Frustrating spins 2 on a triangular bipyramid

All 5 sites have spin s = 2. H = Σ J Sᵢ·Sⱼ over 9 bonds:
J = 2 on 1–4, 1–5
J = 1 on 2–4, 2–5, 3–4, 3–5
J = x on 1–2, 1–3, 2–3
As x rises from 0, bound the first point x* at which the ground state's total spin changes.

Bounds are rounded outwards (lower ones down, upper ones up), and the intercepts and slopes of the states' lines are rounded up. Percentages come from the printed bounds.

Write H = A + xB. For x ≤ 0, Lieb–Mattis applies to the sublattices {1,2,3} and {4,5}, of spins 3×2 = 6 and 2×2 = 4, so S = 2. Let E be the lowest energy with S = 2, and F that of the other 10 sectors. Certified diagonalization (<0.1 s) gives, at x = 0:
S | multiplets | energy ≥ | slope ⟨B⟩ ≤
0 | 16 | −30.001 | 1.001
1 | 45 | −33.749 | 5.907
2 | 65 | −37.559 | 11.854
3 | 70 | −33.877 | 11.637
4 | 64 | −28.927 | 11.360
5 | 51 | −22.663 | 11.044
The 5 sectors left out have energy ≥ −15.014.

Split B into solvable pieces, with S(…) summing spins:
  0.5 S(1,2,3)² ≥ 0
Subtract the squares' s(s+1) terms, 1.5×6 = 9. So B ≥ −9. By Weyl, F ≥ −33.877 − 9x while E's state at x = 0 gives E ≤ −37.558 + 11.854x, so x* ≥ 3.681/20.854 ≥ 0.176.

E and F are concave, so they lie above their chords and below their states' lines ⟨A⟩ + x⟨B⟩. The spin holds while one of E's lines is under F's chords, and has changed once one of F's lines is under E's chords. A coarse scan first finds the spin changed at x = 1, so start there.
x = 1: E ≥ −26.001 with line −19.999 − 5.999x, and F ≥ −29.001 (S = 0) with line −29.999 + 1.001x.
  −37.558 + 11.854x minus F's chord is −3.681 at 0 and 3.297 at 1, so x* ≥ 1×3.681/6.978 ≥ 0.52.
  −29.999 + 1.001x minus E's chord is 7.56 at 0 and −2.997 at 1, so x* ≤ 1×7.56/10.557 ≤ 0.72.
x = 0.6: E ≥ −30.505 with line −37.46 + 11.594x, and F ≥ −30.239 (S = 1) with line −33.693 + 5.758x.
  [0, 0.6] is safe: at worst, at 0.6, −30.503 < −30.239.
  −37.46 + 11.594x minus F's chord is −0.2646 at 0.6 and 3.135 at 1, so x* ≥ 0.6 + 0.4×0.2646/3.3996 ≥ 0.631.
  −33.693 + 5.758x minus E's chord is 0.2668 at 0.6 and −1.934 at 1, so x* ≤ 0.6 + 0.4×0.2668/2.2008 ≤ 0.649.
x = 0.66: E ≥ −29.8112 with line −37.4226 + 11.5326x, and F ≥ −29.894 (S = 1) with line −33.6727 + 5.7254x.
  −37.4226 + 11.5326x minus F's chord is −0.26404 at 0.6 and 0.082916 at 0.66, so x* ≥ 0.6 + 0.06×0.26404/0.346956 ≥ 0.6456.
  −33.6727 + 5.7254x minus E's chord is 0.26754 at 0.6 and −0.082736 at 0.66, so x* ≤ 0.6 + 0.06×0.26754/0.350276 ≤ 0.6459.

So 0.6456 ≤ x* ≤ 0.6459. The width is 0.046% of the lower end, and Weyl's bound reached 27% of that end. To first order in x, S = 1 would cross at (−33.749 + 37.559)/(11.854 − 5.907) ≈ 0.641. Classical spins start to cant near 0.667. Further diagonalization finds a ground state with S = 1 at x = 0.648; S = 0 at x = 1; S = 1 at x = 1.5; S = 2 at x = 2 and 3; S = 3 at x = 5; S = 4 at x = 10.